Three-index conditions on a few orbitals: nitrosobenzene (C₆H₅NO), (8e, 8o)

The model geometry is planar Cs, with these bond lengths in Å: N–O 1.23; C1–N 1.40; C1–C2 1.40; C1–C6 1.40; C2–C3 1.38; C3–C4 1.39; C4–C5 1.39; C5–C6 1.38; C2–H1 1.08; C3–H2 1.08; C4–H3 1.08; C5–H4 1.08; C6–H5 1.08. Angles: C6–C1–C2 120°, N–C1–C2 116°, C3–C2–C1 120°, C5–C6–C1 120°, O–N–C1 118°, H1–C2–C1 119°, H5–C6–C1 119°, H2–C3–C2 120°, H4–C5–C6 120°, H3–C4–C3 120°. Dihedral: O–N–C1–C2 180°. H is the Coulomb Hamiltonian of 8 electrons in the 8 natural orbitals of a ¹A′ CASSCF/6-31G solution, with 24 inner orbitals (21 a′, 3 a″) kept full. This finite model is defined by its integrals in double precision, and its lower bounds say nothing about the continuum.

Orbitals (Cs labels; main atomic weights):
1 (a′): nonbonding; N 2s 54%, N 2p 26%
2 (a′): σ(C2–C3, C3–H2); C2 2p 27%, C3 2s 27%, C3 2p 22%
3 (a′): σ(C2–C3, C3–H2); C3 2p 52%, H2 1s 28%
4 (a″): π(C2–C3); C3 2p 47%, C2 2p 37%
5 (a″): π*(C2–C3); C3 2p 42%, C2 2p 41%
6 (a′): σ*(C2–C3, C3–H2); H2 1s 37%, C3 2s 33%
7 (a′): σ*(C2–C3, C3–H2); C3 2p 42%, C2 2p 19%, H2 1s 17%
8 (a″): π*(N–O); N 2p 57%, O 2p 32%

The determinant Φ with occupations |22220000⟩ lies at −359.1912 hartree. E is H's lowest singlet eigenvalue, in millihartree (mEh) from there, and −E will be called the correlation energy. On which orbitals must T1 and T2′ be imposed to mend the DQG lower bound?

Energy bounds are rounded outwards (lower ones down, upper ones up). The gaps and percentages that follow come from the printed numbers.

⟨H⟩ is linear in the one- and two-electron density matrices (the moments), so its minimum under conditions that every state obeys is a lower bound, here certified in interval arithmetic. The minimizing moments are called the optimum. With annihilators a, occupations n = a†a and their total N, ⟨B†B⟩ ≥ 0 for any linear combination B of monomials aa (D), a†a† (Q) or a†a (G). For aaa (T1) or a†aa (T2), the three-electron terms cancel in ⟨B†B + BB†⟩ ≥ 0. T2′ is ⟨B†B + CC†⟩ ≥ 0, where C is of type a†aa and B adds single annihilators to it. The moments are spin-invariant, and obey the sum rules ⟨X(N − 8)⟩ = ⟨XS_z⟩ = 0 for X = 1 or a†a.

Full CI (900 ¹A′ functions) gives a state Ψ with the leading weights |22220000⟩ 0.957, |22202000⟩ 0.013, |02220002⟩ 0.0049, |22111010⟩ 0.0045, |21211100⟩ 0.0039, |21120110⟩ 0.0034 and occupations 1.989, 1.983, 1.979, 1.962, 0.039, 0.020, 0.018, 0.011. Ψ proves E ≤ −68.8145 and is numerically exact, so a lower bound's gap to that is its own slack. DQG gives E ≥ −73.17 in 0.5 s, a gap of 4.3555 mEh, or 6.3% of the correlation energy.

Restricted to k orbitals, T1 and T2′ are matrices with one row for each operator, or k(2k² − k + 1) spin-adapted rows. The DQG optimum, with (uncertified) occupations 1.989, 1.980, 1.979, 1.957, 0.044, 0.021, 0.020, 0.012, violates them by over 10⁻⁵ on 5 of the 28 pairs, 39 of the 56 triples and 68 of the 70 quadruples of orbitals. An eigenvalue is the least value of a condition's mean square over B with coefficients of norm 1. Each line below adds the conditions on one of the most violated sets to DQG, or on all sets of a size at once, as separate matrices.
orbitals | rows | lowest eigenvalue | E ≥ | DQG gap closed
{6,8} | 14 | −0.00098 | −73.17 | 0%
{5,8} | 14 | −0.00051 | −73.17 | 0%
{1,3,8} | 48 | −0.0022 | −73.17 | 0%
{3,6,7} | 48 | −0.0017 | −73.04 | 3.0%
{2,6,7} | 48 | −0.0014 | −73.08 | 2.1%
{2,3,6,7} | 116 | −0.0033 | −71.98 | 27%
{1,3,5,8} | 116 | −0.0029 | −73.13 | 0.9%
{1,2,3,8} | 116 | −0.0027 | −73.15 | 0.5%
{1,3,4,8} | 116 | −0.0027 | −73.13 | 0.9%
all pairs | 392 | – | −73.15 | 0.5%
all triples | 2688 | – | −72.67 | 11%
all quadruples | 8120 | – | −71.32 | 42%

Now grow the best of those quadruples, 2, 3 [σ(C2–C3, C3–H2)] and 6, 7 [σ*(C2–C3, C3–H2)], by adding each time the orbital that exposes the lowest eigenvalue. The DQG optimum violates T1 on the set. For B = a₇↑a₆↑a₃↑ (braces are anticommutators), {B†, B} = n₃↑n₆↑n₇↑ + (1−n₃↑)(1−n₆↑)(1−n₇↑) = 1 − n₃↑ − n₆↑ − n₇↑ + n₃↑n₆↑ + n₃↑n₇↑ + n₆↑n₇↑ has the mean 0.0003 in Ψ, but −0.0009 in that optimum.
The DQG optimum violates T2′ on the set. Take B₁ = a†₂↓a₇↑a₃↑ and B₂ = a†₃↓a₇↑a₃↑.
rounded mean of | Ψ | DQG
{B₁†, B₁} = (1−n₂↓)n₃↑n₇↑ + n₂↓(1−n₃↑)(1−n₇↑) = n₂↓ − n₂↓n₃↑ − n₂↓n₇↑ + n₃↑n₇↑ | 0.0036 | 0.0015
{B₂†, B₂} = n₃↑(1−n₃↓)n₇↑ + (1−n₃↑)n₃↓(1−n₇↑) | 0.0023 | 0.0011
{B₁†, B₂} = −[n₃↑n₇↑ − (1−n₃↑)(1−n₇↑)]a†₃↓a₂↓ = (1 − n₃↑ − n₇↑)a†₃↓a₂↓ | −0.0021 | −0.0022
In the last column the cross term's size exceeds the Cauchy–Schwarz limit √(0.0015×0.0011) = 0.0013. For B = B₁ + B₂, ⟨B†B + BB†⟩ = 0.0015 + 0.0011 − 2×0.0022 = −0.0018, against 0.0017 in Ψ. With 116 rows on {2,3,6,7} (0.7 s), E ≥ −71.98: 27% of the DQG gap is closed.

Adding orbital 1, 4, 5 or 8 would expose an eigenvalue of −0.0027, −0.0012, −0.00065 or −0.0021, so 1 [nonbonding] is next. The previous optimum violates T1 on the enlarged set. Take B₁ = a₇↑a₆↑a₁↑ and B₂ = a₇↑a₆↑a₃↑.
rounded mean of | Ψ | optimum
{B₁†, B₁} = n₁↑n₆↑n₇↑ + (1−n₁↑)(1−n₆↑)(1−n₇↑) = 1 − n₁↑ − n₆↑ − n₇↑ + n₁↑n₆↑ + n₁↑n₇↑ + n₆↑n₇↑ | 0.00554 | 0.00245
{B₂†, B₂} = n₃↑n₆↑n₇↑ + (1−n₃↑)(1−n₆↑)(1−n₇↑) | 0.00031 | 0.00001
{B₁†, B₂} = [n₆↑n₇↑ − (1−n₆↑)(1−n₇↑)]a†₁↑a₃↑ = −(1 − n₆↑ − n₇↑)a†₁↑a₃↑ | −0.00049 | −0.00099
In the last column the cross term's size exceeds the Cauchy–Schwarz limit √(0.00245×0.00001) = 0.00016. For B = B₁ + 2B₂, ⟨B†B + BB†⟩ = 0.00245 + 4×0.00001 − 4×0.00099 = −0.00147, against 0.00482 in Ψ.
The previous optimum violates T2′ on the enlarged set. Take B₁ = a†₁↓a₃↑a₂↑ and B₂ = a†₁↓a₃↑a₁↑.
rounded mean of | Ψ | optimum
{B₁†, B₁} = (1−n₁↓)n₂↑n₃↑ + n₁↓(1−n₂↑)(1−n₃↑) = n₁↓ − n₁↓n₂↑ − n₁↓n₃↑ + n₂↑n₃↑ | 0.0055 | 0.0025
{B₂†, B₂} = n₁↑(1−n₁↓)n₃↑ + (1−n₁↑)n₁↓(1−n₃↑) | 0.0001 | −0.0001
{B₁†, B₂} = [(1−n₁↓)n₃↑ − n₁↓(1−n₃↑)]a†₂↑a₁↑ = −(n₁↓ − n₃↑)a†₂↑a₁↑ | −0.0006 | −0.0011
The last column's −0.0001 for B₂ is already impossible, and the cross term makes it worse. For B = B₁ + 2B₂, ⟨B†B + BB†⟩ = 0.0025 − 4×0.0001 − 4×0.0011 = −0.0023, against 0.0035 in Ψ. With 230 rows on {1,2,3,6,7} (1.3 s), E ≥ −71.78: 32% of the DQG gap is closed.

Adding orbital 4, 5 or 8 would expose an eigenvalue of −0.0013, −0.00095 or −0.0021, so 8 [π*(N–O)] is next. The previous optimum violates T1 on the enlarged set. Take B₁ = a₈↑a₂↓a₁↑ and B₂ = a₈↓a₂↑a₁↑.
rounded mean of | Ψ | optimum
{B₁†, B₁} = n₁↑n₂↓n₈↑ + (1−n₁↑)(1−n₂↓)(1−n₈↑) = 1 − n₁↑ − n₂↓ − n₈↑ + n₁↑n₂↓ + n₁↑n₈↑ + n₂↓n₈↑ | 0.0002 | 0.0000
{B₂†, B₂} = n₁↑n₂↑n₈↓ + (1−n₁↑)(1−n₂↑)(1−n₈↓) | 0.0001 | 0.0000
{B₁†, B₂} = [n₁↑ + (1−n₁↑)]a†₂↓a†₈↑a₈↓a₂↑ = a†₂↓a†₈↑a₈↓a₂↑ | 0.0000 | 0.0008
In the last column B₁ has a mean square of about zero, which by Cauchy–Schwarz leaves no room for such a cross term. For B = B₁ − B₂, ⟨B†B + BB†⟩ = 0.0000 + 0.0000 − 2×0.0008 = −0.0016, against 0.0003 in Ψ.
The previous optimum violates T2′ on the enlarged set. Take B₁ = a†₂↑a₈↑a₁↑ and B₂ = a†₂↓a₈↓a₁↑.
rounded mean of | Ψ | optimum
{B₁†, B₁} = n₁↑(1−n₂↑)n₈↑ + (1−n₁↑)n₂↑(1−n₈↑) = n₂↑ − n₁↑n₂↑ + n₁↑n₈↑ − n₂↑n₈↑ | 0.0003 | −0.0001
{B₂†, B₂} = n₁↑(1−n₂↓)n₈↓ + (1−n₁↑)n₂↓(1−n₈↓) | 0.0002 | −0.0001
{B₁†, B₂} = −[n₁↑ + (1−n₁↑)]a†₂↓a†₈↑a₈↓a₂↑ = −a†₂↓a†₈↑a₈↓a₂↑ | 0.0000 | −0.0008
The last column's −0.0001 for B₁ is already impossible, and the cross term makes it worse. For B = B₁ + B₂, ⟨B†B + BB†⟩ = −0.0001 − 0.0001 − 2×0.0008 = −0.0018, against 0.0005 in Ψ. With 402 rows on {1,2,3,6,7,8} (1.6 s), E ≥ −71.54: 37% of the DQG gap is closed.

Adding orbital 4 or 5 would expose an eigenvalue of −0.0022 or −0.0021, so 4 [π(C2–C3)] is next. With 644 rows on {1,2,3,4,6,7,8} (3.6 s), E ≥ −70.89: 52% of the DQG gap is closed.

Orbital 5 [π*(C2–C3)] comes last. With 968 rows on {1,2,3,4,5,6,7,8} (9.7 s), E ≥ −68.9606: 97% of the DQG gap is closed, and 0.1461 mEh (0.21% of the correlation energy) is left.

Leaving one orbital out loses part of the full gain, from DQG to T1 and T2′ on all orbitals:
orbital | occupation in Ψ | E ≥ | share of the full gain lost
1 [nonbonding] | 1.989 | −69.592 | 15%
2 [σ(C2–C3, C3–H2)] | 1.983 | −71.89 | 70%
3 [σ(C2–C3, C3–H2)] | 1.979 | −71.66 | 64%
4 [π(C2–C3)] | 1.962 | −70.89 | 46%
5 [π*(C2–C3)] | 0.039 | −70.89 | 46%
6 [σ*(C2–C3, C3–H2)] | 0.020 | −71.99 | 72%
7 [σ*(C2–C3, C3–H2)] | 0.018 | −71.39 | 58%
8 [π*(N–O)] | 0.011 | −69.376 | 9.9%

So 7 of the 8 orbitals, with 67% of the rows, bring 54% of what all 8 gain.